XY triangular-lattice fragment of six spins with a mode that reaches three spins

With Pauli matrices X, Y, Z, and no cut-off on the quanta, whose energy is the unit,
H = h + a†a + gV(a + a†), g = 0.3,
h = Z₁ + Z₂ + Z₃ + Z₄ + Z₅ + Z₆ − 0.25(X₁X₂ + Y₁Y₂ + X₁X₆ + Y₁Y₆ + X₂X₃ + Y₂Y₃ + X₂X₅ + Y₂Y₅ + X₂X₆ + Y₂Y₆ + X₃X₄ + Y₃Y₄ + X₃X₅ + Y₃Y₅ + X₄X₅ + Y₄Y₅),
V = X₁ + X₃ + X₅.
Enclose the lowest energy E.

Bounds, which may include a small safety margin, are rounded outwards (lower ones down, upper ones up). Gaps come from the printed numbers.

h has the lowest level −6.000. With |A|² = A†A, dropping |a + gV|² leaves h − 0.09V² ≥ −6.306, where
V² = 3 + 2(X₁X₃ + X₁X₅ + X₃X₅).
The bound ignores the commutators
C = [h, V] = 2i(Y₁ + Y₃ + Y₅) + 0.5i(Z₁Y₂ + Z₁Y₆ + Y₂Z₃ + Y₂Z₅ + Z₃Y₄ + Y₃Z₅ + Z₃Y₅ + Y₄Z₅),
D = [V, C] = −4(Z₁ + Z₃ + Z₅) + Y₁Y₂ + Y₁Y₆ + Y₂Y₃ + Y₂Y₅ + Y₃Y₄ + Y₄Y₅ + 2(Y₃Y₅ − Z₃Z₅),
C†C = 14 + 2(Z₃ + Z₅) + 8(Y₁Y₃ + Y₁Y₅ + Y₃Y₅) + 0.5(Z₁Z₃ + Z₁Z₅ + Y₂Y₃ + Y₂Y₅ + Y₂Y₆ + Y₃Y₄ + X₃X₅ + Y₄Y₅) + Y₂Y₄ + Z₃Z₅ + 2(Y₁Y₂Z₃ + Z₁Y₂Y₃ + Y₁Y₂Z₅ + Z₁Y₂Y₅ + Y₁Z₃Y₄ + Y₁Y₃Z₅ + Y₁Z₃Y₅ + Z₁Y₃Y₆ + Y₁Y₄Z₅ + Z₁Y₅Y₆ + Y₂Y₃Z₅ + Y₂Z₃Y₅ + Y₃Y₄Z₅ + Z₃Y₄Y₅) + 0.5(Z₁Y₂Z₃Y₄ + Z₁Y₂Y₃Z₅ + Z₁Y₂Z₃Y₅ + Z₁Y₂Z₃Y₆ + Z₁Y₂Y₄Z₅ + Z₁Y₂Z₅Y₆ + Z₁Z₃Y₄Y₆ + Z₁Y₃Z₅Y₆ + Z₁Z₃Y₅Y₆ + Z₁Y₄Z₅Y₆) + Y₂Z₃Y₄Z₅.

Eigenstates have ⟨[H, Va]⟩ = ⟨(C − V)a − gV²⟩ = 0. Adding cg times this and its adjoint turns the square into |a + g(1 − c)V − gcC|², and leaves h − g²[(1 + c²)V² − c(1 − c)D + c²C†C]. Its lowest level, a lower bound on E for any c, is at least −6.243 at c = 0.1, −6.228 at 0.15, −6.224 at 0.2, −6.230 at 0.25 and −6.248 at 0.3 (near the best of eleven values tried, 20 ms in all). For c = 0.2 the operator is
h − 0.0936V² + 0.0144D − 0.0036C†C = −0.3312 + 0.9424Z₁ + Z₂ + Z₄ + Z₆ + 0.9352(Z₃ + Z₅) − 0.25(X₁X₂ + X₁X₆ + X₂X₃ + X₂X₅ + X₂X₆ + X₃X₄ + Y₃Y₅ + X₄X₅) − 0.2356(Y₁Y₂ + Y₁Y₆) − 0.1872(X₁X₃ + X₁X₅) − 0.0288(Y₁Y₃ + Y₁Y₅) − 0.0018(Z₁Z₃ + Z₁Z₅) − 0.2374(Y₂Y₃ + Y₂Y₅ + Y₃Y₄ + Y₄Y₅) − 0.0036Y₂Y₄ − 0.2518Y₂Y₆ − 0.439X₃X₅ − 0.0324Z₃Z₅ − 0.0072(Y₁Y₂Z₃ + Z₁Y₂Y₃ + Y₁Y₂Z₅ + Z₁Y₂Y₅ + Y₁Z₃Y₄ + Y₁Y₃Z₅ + Y₁Z₃Y₅ + Z₁Y₃Y₆ + Y₁Y₄Z₅ + Z₁Y₅Y₆ + Y₂Y₃Z₅ + Y₂Z₃Y₅ + Y₃Y₄Z₅ + Z₃Y₄Y₅) − 0.0018(Z₁Y₂Z₃Y₄ + Z₁Y₂Y₃Z₅ + Z₁Y₂Z₃Y₅ + Z₁Y₂Z₃Y₆ + Z₁Y₂Y₄Z₅ + Z₁Y₂Z₅Y₆ + Z₁Z₃Y₄Y₆ + Z₁Y₃Z₅Y₆ + Z₁Z₃Y₅Y₆ + Z₁Y₄Z₅Y₆) − 0.0036Y₂Z₃Y₄Z₅.

The adiabatic bound works with the coordinate q = (a + a†)/2 instead. The zero-point energy of an oscillator of frequency κ gives a†a ≥ (1 − κ²)q² − (1 − κ)/2, and what is left can be minimized at each q. The lowest level of h + 0.6qV is concave in q, so it lies above its chords, and its slope is at most 1.8 in size. At q = 0, ±0.2, …, ±1.2 it is at least −6.001, −6.044, −6.164, −6.337, −6.546, −6.782, −7.038. With κ = 0.5 the worst piece is −5.71 − 1.045q + 0.75q² − 0.25, at q ≈ 0.697, so E ≥ −6.325. A finer and wider grid gives −6.320 at κ = 0.5, and a coherent state at q = 0.3 gives E ≤ −6.005.

Ritz gives −6.122 with 1 quantum, −6.1500 with 2 and −6.15676 with 4. From below, E ≥ x if every 64×64 pivot Fₙ = h + n − x − (n + 1)g²VFₙ₊₁⁻¹V is positive, where a completed square shows Fₙ ≥ n/2 for large n. With that and Ritz at 16 quanta, E is in [−6.1569020, −6.1569019] (80 ms). Relative to the shift from h's level (≈ 0.157) the gaps are 95% (square), 43% (commutator) and 104% (adiabatic).

uncertified means | h | V² | D | C†C
lowest level at c = 0 | −5.96 | 3.84 | 9.44 | 10.44
at c = 0.2 | −5.95 | 3.97 | 9.23 | 10.57
Ritz state, with ⟨a†a⟩ ≈ 0.14 | −5.89 | 3.86 | 9.42 | 11.90

As g varies, with the lower bounds on the left:
g | square | commutator (c) | adiabatic (κ) | E | coherent state
0.075 | −6.017 | −6.012 (0.2) | −6.021 (0.96) | [−6.008, −6.007] | −5.999
0.15 | −6.070 | −6.048 (0.2) | −6.076 (0.85) | [−6.033, −6.032] | −5.999
0.225 | −6.163 | −6.114 (0.2) | −6.169 (0.7) | [−6.079, −6.078] | −5.999
0.3 | −6.306 | −6.224 (0.2) | −6.320 (0.5) | [−6.157, −6.156] | −6.005
0.45 | −6.816 | −6.684 (0.15) | −6.906 (0.2) | [−6.552, −6.551] | −6.455
0.6 | −7.794 | −7.683 (0.1) | −8.029 (0.1) | [−7.582, −7.581] | −7.548